A lower bound worked in full for CHSBr, (4e, 4o)

The model geometry is planar Cs, with these bond lengths in Å: C–S 1.60; C–Br 1.89; C–H 1.10. Angles: Br–C–S 126°, H–C–S 125°. H is the Coulomb Hamiltonian of 4 electrons in the 4 natural orbitals of a ¹A′ CASSCF/def2-SVP solution, with 27 inner orbitals (21 a′, 6 a″) kept full.

Orbitals (Cs labels; main atomic weights):
1 (a′): σ(C–Br); Br 4p 56%, C 2p 31%
2 (a″): π(C–S); S 3p 56%, C 2p 43%
3 (a″): π*(C–S); C 2p 54%, S 3p 43%
4 (a′): σ*(C–Br); Br 4p 40%, C 2p 33%

With E_pq = Σ_σ a†_pσ a_qσ, and leaving out the constant energy of the nuclei and inner orbitals, H = Σ h_pq E_pq + ½ Σ (pq|rs)(E_pq E_rs − δ_qr E_ps). The integrals below, rounded to whole millihartrees (mEh), define this finite model, whose lower bounds say nothing about the continuum. Those not related to them by permutation symmetry are zero.
h₁₁ = −1739, h₂₂ = −1441, h₃₃ = −1263, h₄₄ = −1204, h₁₄ = −230, h₂₃ = 184
(11|11) = 512, (22|22) = 416, (33|33) = 440, (44|44) = 541, (11|22) = 296, (11|33) = 334, (11|44) = 508, (22|33) = 412, (22|44) = 318, (33|44) = 366
(12|12) = 11, (13|13) = 17, (14|14) = 144, (23|23) = 126, (24|24) = 9, (34|34) = 19
(11|14) = 68, (11|23) = −98, (12|13) = −13, (12|24) = 8, (12|34) = −13, (13|24) = −11, (13|34) = 16, (14|22) = 87, (14|23) = −53, (14|33) = 109, (14|44) = 102, (22|23) = −11, (23|33) = −47, (23|44) = −113, (24|34) = −12

Enclose its lowest singlet energy E by a trial state and a certificate short enough to check.

Energy bounds are rounded outwards (lower ones down, upper ones up), and floors on eigenvalues and the certificate's constant are rounded down. Gaps come from the printed energies.

The determinant Φ with occupations |2200⟩ has E₀ = 2h₁₁ + 2h₂₂ + (11|11) + (22|22) + 4(11|22) − 2(12|12) = −4270. These orthogonal functions have its spin:
E₃₂²Φ/2, with coupling to Φ (23|23) = 126, lies −2h₂₂ + 2h₃₃ − (22|22) + (33|33) − 4(11|22) + 4(11|33) + 2(12|12) − 2(13|13) = 520 above it
E₄₁²Φ/2, with coupling to Φ (14|14) = 144, lies −2h₁₁ + 2h₄₄ − (11|11) + (44|44) − 4(11|22) + 4(22|44) + 2(12|12) − 2(24|24) = 1191 above it
E₃₂E₄₁Φ, with squared norm 4 and coupling to Φ −2(13|24) + 4(14|23) = −190
E₃₁²E₄₂²Φ/4, with coupling to Φ 0
On Φ and these, H − E₀ has the lower triangle [0; 126, 520; 144, 0, 1191; −190, −186, −186, 4396; 0, 144, 126, −190, 1743]. The coefficients 1, −0.22, −0.11, 0.03, 0.03 give E ≤ −4270 − 52.8074/1.065 ≤ −4319.58. Full CI, which is numerically exact, gives E ≤ −4321.005, so the correlation energy E₀ − E is 51.005 mEh.

On 4 electrons, H is a sum over pairs of K = (h + h′)/3 + v, where h and h′ act on the pair's two electrons and v is their repulsion. A singlet has on average 3 singlet and 3 triplet pairs. Each costs at least K's lowest eigenvalue for its spin (the D condition). The normalized pair 11 has 2×(−1739)/3 + 512 = −647.3, and 12 has (−1739 − 1441)/3 + 296 ± 11. Here are K's blocks, as rounded lower triangles, each with a floor on its eigenvalues that was proved by exact elimination.
Singlet 11, 14, 22, 23, 33, 44: [−647.3; −12.3, −329.0; 11.0, 11.3, −544.7; −18.4, −24.0, 71.2, −363.3; 17.0, 22.6, 126.0, 20.3, −402.0; 144.0, 35.8, 9.0, −17.0, 19.0, −261.7] ≥ −698.1
Singlet 12, 13, 24, 34: [−753.0; −49.7, −649.7; 18.3, −66.0, −554.7; −64.0, 48.3, −63.7, −437.3] ≥ −779.3
Triplet 12, 13, 24, 34: [−775.0; −23.7, −683.7; −2.3, 40.0, −572.7; 42.0, −16.3, −39.7, −475.3] ≥ −785.9
Triplet 14, 23: [−617.0; −2.0, −615.3] ≥ −618.4
So E ≥ −3×779.3 − 3×785.9 = −4695.6, a gap of 734% of the correlation energy.

Holes give the Q condition. The full shell has the Fock elements F₁₁ = −1739 + 512 + 2×296 − 11 + 2×334 − 17 + 2×508 − 144 = 877, F₂₂ = −1441 + 416 + 2×296 − 11 + 2×412 − 126 + 2×318 − 9 = 881, F₃₃ = −1263 + 440 + 2×334 − 17 + 2×412 − 126 + 2×366 − 19 = 1239, F₄₄ = −1204 + 541 + 2×508 − 144 + 2×318 − 9 + 2×366 − 19 = 1549, F₁₄ = 308 and F₂₃ = −271, and the energy tr(h + F) = −1101. Its 4 holes have −F for h and the same repulsion, and form 3 singlet and 3 triplet pairs.
Singlet 11, 14, 22, 23, 33, 44: [−72.7; −49.0, −156.7; 11.0, 11.3, −171.3; −18.4, −24.0, 112.2, −168.7; 17.0, 22.6, 126.0, 61.3, −386.0; 144.0, −0.9, 9.0, −17.0, 19.0, −491.7] ≥ −538.6
Singlet 12, 13, 24, 34: [−279.0; −20.7, −354.3; −7.7, −66.0, −483.0; −64.0, 22.3, −34.7, −544.3] ≥ −573.4
Triplet 12, 13, 24, 34: [−301.0; 5.3, −388.3; 23.7, 40.0, −501.0; 42.0, 9.7, −10.7, −582.3] ≥ −591.9
Triplet 14, 23: [−444.7; −2.0, −420.7] ≥ −444.9
So E ≥ −1101 − 3×573.4 − 3×591.9 = −4596.9, a gap of 541%.

Subtracting squares first does better. Let γ_pq = ⟨E_pq⟩ and Γ_pq,rs = Σ_στ ⟨a†_pσ a†_qτ a_sτ a_rσ⟩ = Γ_qp,sr = Γ_rs,pq in a real state, so that ⟨H⟩ = Σ h_pq γ_pq + ½ Σ (pr|qs) Γ_pq,rs. ‖B‖² is ⟨B†B⟩ summed over any spin components, P†_pq = a†_p↑a†_q↓ + a†_q↑a†_p↓ (one term if p = q), and σ_pq = a†_p σ a_q with Pauli's matrices.
s₁ = ‖P†₂₂ + 0.36P†₂₃ + 0.21P†₃₃‖² = 1.3033 − 1.1296γ₂₂ − 0.1737γ₃₃ − 0.8712γ₂₃ + 0.5Γ₂₂,₂₂ + 0.1296Γ₂₃,₂₃ + 0.1296Γ₂₃,₃₂ + 0.02205Γ₃₃,₃₃ + 0.72Γ₂₂,₂₃ + 0.21Γ₂₂,₃₃ + 0.1512Γ₂₃,₃₃
s₂ = ‖P†₁₄ − 0.52P†₁₁‖² = 2.2704 − 1.2704γ₁₁ − γ₄₄ + 1.04γ₁₄ + 0.1352Γ₁₁,₁₁ + Γ₁₄,₁₄ + Γ₁₄,₄₁ − 1.04Γ₁₁,₁₄
s₃ = ‖E₁₃ − 0.91E₁₂ + 0.42E₄₃ − 0.13E₄₂‖² = 0.845γ₂₂ + 1.1764γ₃₃ − 1.9292γ₂₃ + 0.8281Γ₁₂,₂₁ + Γ₁₃,₃₁ + 0.0169Γ₂₄,₄₂ + 0.1764Γ₃₄,₄₃ + 0.2366Γ₁₂,₂₄ − 1.82Γ₁₂,₃₁ − 0.26Γ₁₂,₃₄ − 0.7644Γ₁₃,₂₄ + 0.84Γ₁₃,₃₄ − 0.1092Γ₂₄,₄₃
s₄ = ‖E₂₃ − 0.6E₁₄ + 0.27E₃₂ − 0.16E₄₁‖² = 0.0256γ₁₁ + 0.0729γ₂₂ + γ₃₃ + 0.36γ₄₄ + 0.3856Γ₁₄,₄₁ + 1.0729Γ₂₃,₃₂ + 0.192Γ₁₁,₄₄ − 0.644Γ₁₂,₄₃ − 1.2864Γ₁₃,₄₂ + 0.54Γ₂₂,₃₃
s₅ = ‖P†₁₁ + 0.16P†₂₂ + 0.13P†₄₄‖² = 1.0425 − γ₁₁ − 0.0256γ₂₂ − 0.0169γ₄₄ + 0.5Γ₁₁,₁₁ + 0.0128Γ₂₂,₂₂ + 0.00845Γ₄₄,₄₄ + 0.16Γ₁₁,₂₂ + 0.13Γ₁₁,₄₄ + 0.0208Γ₂₂,₄₄
s₆ = ‖σ₁₁ + 0.49σ₄₄‖² = 3γ₁₁ + 0.7203γ₄₄ − 3Γ₁₁,₁₁ − 0.98Γ₁₄,₁₄ − 1.96Γ₁₄,₄₁ − 0.7203Γ₄₄,₄₄
s₇ = ‖P†₁₁ + 0.13P†₄₄ − 0.05P†₂₃ + 0.04P†₃₃‖² = 1.0235 − γ₁₁ − 0.0025γ₂₂ − 0.0041γ₃₃ − 0.0169γ₄₄ + 0.004γ₂₃ + 0.5Γ₁₁,₁₁ + 0.0025Γ₂₃,₂₃ + 0.0025Γ₂₃,₃₂ + 0.0008Γ₃₃,₃₃ + 0.00845Γ₄₄,₄₄ − 0.1Γ₁₁,₂₃ + 0.04Γ₁₁,₃₃ + 0.13Γ₁₁,₄₄ − 0.004Γ₂₃,₃₃ − 0.013Γ₂₃,₄₄ + 0.0052Γ₃₃,₄₄
s₈ = ‖E₁₄ + 0.13E₄₁ − 0.09E₃₂ + 0.08E₃₃‖² = 0.0169γ₁₁ + 0.0081γ₂₂ + 0.0064γ₃₃ + γ₄₄ − 0.0144γ₂₃ + 1.0169Γ₁₄,₄₁ + 0.0081Γ₂₃,₃₂ + 0.0064Γ₃₃,₃₃ + 0.26Γ₁₁,₄₄ − 0.18Γ₁₂,₄₃ − 0.0234Γ₁₃,₄₂ + 0.1808Γ₁₃,₄₃ − 0.0144Γ₂₃,₃₃
s₉ = ‖E₁₃ + 0.95E₁₂ − 0.31E₄₃ + 0.01E₄₂‖² = 0.9026γ₂₂ + 1.0961γ₃₃ + 1.8938γ₂₃ + 0.9025Γ₁₂,₂₁ + Γ₁₃,₃₁ + 0.0001Γ₂₄,₄₂ + 0.0961Γ₃₄,₄₃ + 0.019Γ₁₂,₂₄ + 1.9Γ₁₂,₃₁ + 0.02Γ₁₂,₃₄ − 0.589Γ₁₃,₂₄ − 0.62Γ₁₃,₃₄ − 0.0062Γ₂₄,₄₃

In ⟨H⟩ − 210.2s₁ − 34.8s₂ − 27s₃ − 82s₄ − 55.3s₅ − 25.9s₆ − 253s₇ − 219s₈ − 13s₉, these coefficients change:
constant: −1.3033×210.2 − 2.2704×34.8 − 1.0425×55.3 − 1.0235×253 ≥ −669.56
γ₁₁: −1739 + 1.2704×34.8 − 0.0256×82 + 55.3 − 3×25.9 + 253 − 0.0169×219 ≈ −1469.99
γ₂₂: −1441 + 1.1296×210.2 − 0.845×27 − 0.0729×82 + 0.0256×55.3 + 0.0025×253 − 0.0081×219 − 0.9026×13 ≈ −1243.81
γ₃₃: −1263 + 0.1737×210.2 − 1.1764×27 − 82 + 0.0041×253 − 0.0064×219 − 1.0961×13 ≈ −1354.86
γ₄₄: −1204 + 34.8 − 0.36×82 + 0.0169×55.3 − 0.7203×25.9 + 0.0169×253 − 219 ≈ −1431.17
γ₁₄: −460 − 1.04×34.8 ≈ −496.19
γ₂₃: 368 + 0.8712×210.2 + 1.9292×27 − 0.004×253 + 0.0144×219 − 1.8938×13 ≈ 580.74
Γ₁₁,₁₁: 256 − 0.1352×34.8 − 0.5×55.3 + 3×25.9 − 0.5×253 ≈ 174.85
Γ₁₂,₂₁: 11 − 0.8281×27 − 0.9025×13 ≈ −23.09
Γ₁₃,₃₁: 17 − 27 − 13 = −23
Γ₁₄,₁₄: 508 − 34.8 + 0.98×25.9 ≈ 498.58
Γ₁₄,₄₁: 144 − 34.8 − 0.3856×82 + 1.96×25.9 − 1.0169×219 ≈ −94.36
Γ₂₂,₂₂: 208 − 0.5×210.2 − 0.0128×55.3 ≈ 102.19
Γ₂₃,₂₃: 412 − 0.1296×210.2 − 0.0025×253 ≈ 384.13
Γ₂₃,₃₂: 126 − 0.1296×210.2 − 1.0729×82 − 0.0025×253 − 0.0081×219 ≈ 8.37
Γ₂₄,₄₂: 9 − 0.0169×27 − 0.0001×13 ≈ 8.54
Γ₃₃,₃₃: 220 − 0.02205×210.2 − 0.0008×253 − 0.0064×219 ≈ 213.76
Γ₃₄,₄₃: 19 − 0.1764×27 − 0.0961×13 ≈ 12.99
Γ₄₄,₄₄: 270.5 − 0.00845×55.3 + 0.7203×25.9 − 0.00845×253 ≈ 286.55
Γ₁₁,₁₄: 136 + 1.04×34.8 ≈ 172.19
Γ₁₁,₂₂: 11 − 0.16×55.3 ≈ 2.15
Γ₁₁,₂₃: −26 + 0.1×253 = −0.7
Γ₁₁,₃₃: 17 − 0.04×253 = 6.88
Γ₁₁,₄₄: 144 − 0.192×82 − 0.13×55.3 − 0.13×253 − 0.26×219 ≈ 31.24
Γ₁₂,₂₄: 16 − 0.2366×27 − 0.019×13 ≈ 9.36
Γ₁₂,₃₁: −26 + 1.82×27 − 1.9×13 = −1.56
Γ₁₂,₃₄: −22 + 0.26×27 − 0.02×13 = −15.24
Γ₁₂,₄₃: −106 + 0.644×82 + 0.18×219 ≈ −13.77
Γ₁₃,₂₄: −26 + 0.7644×27 + 0.589×13 ≈ 2.3
Γ₁₃,₃₄: 32 − 0.84×27 + 0.62×13 = 17.38
Γ₁₃,₄₂: −106 + 1.2864×82 + 0.0234×219 ≈ 4.61
Γ₁₃,₄₃: 218 − 0.1808×219 ≈ 178.4
Γ₂₂,₂₃: −22 − 0.72×210.2 ≈ −173.34
Γ₂₂,₃₃: 126 − 0.21×210.2 − 0.54×82 ≈ 37.58
Γ₂₂,₄₄: 9 − 0.0208×55.3 ≈ 7.85
Γ₂₃,₃₃: −94 − 0.1512×210.2 + 0.004×253 + 0.0144×219 ≈ −121.62
Γ₂₃,₄₄: −24 + 0.013×253 ≈ −20.71
Γ₂₄,₄₃: −24 + 0.1092×27 + 0.0062×13 ≈ −20.97
Γ₃₃,₄₄: 19 − 0.0052×253 ≈ 17.68
Sharing each, unrounded, among its equal moments gives new integrals, and a new K.
Singlet 11, 14, 22, 23, 33, 44: [−630.30; 4.80, −562.83; 2.15, 11.31, −624.82; −0.49, −24.00, 14.31, −473.73; 6.88, 22.63, 37.58, 50.89, −475.72; 31.24, 27.30, 7.85, −14.64, 17.68, −381.01] ≥ −634.45
Singlet 12, 13, 24, 34: [−631.69; −1.99, −630.62; 8.98, 3.45, −565.12; −14.51, 15.19, −26.70, −549.69] ≥ −634.50
Triplet 12, 13, 24, 34: [−585.51; −0.43, −584.62; 0.38, −1.16, −582.20; −0.73, 2.19, −5.73, −575.66] ≥ −585.69
Triplet 14, 23: [−374.11; −2.00, −490.47] ≥ −490.51
So E ≥ −669.56 − 3×634.50 − 3×585.69 = −4330.13, a gap of 18%, and with the short trial state −4330.13 ≤ E ≤ −4319.58.

What each square buys, with the weights optimized afresh each time:
square | E ≥ with those up to it | E ≥ with all but it
s₁ | −4478.6 | −4432.7
s₂ | −4428.2 | −4335.7
s₃ | −4416.1 | −4344.7
s₄ | −4404.3 | −4363.5
s₅ | −4391.5 | −4346.7
s₆ | −4381.2 | −4371.1
s₇ | −4343.5 | −4369.6
s₈ | −4331.8 | −4343.4
s₉ | −4329.4 | −4331.8

A semidefinite program over all squares of aa, a†a† and a†a (DQG) certifies −4323.05 (a gap of 4.0%, in 0.07 s). Adding T1 and T2′, the sums of two squares of cubic operators whose three-electron terms cancel, gives −4321.061 (a gap of 0.11%, in 0.2 s).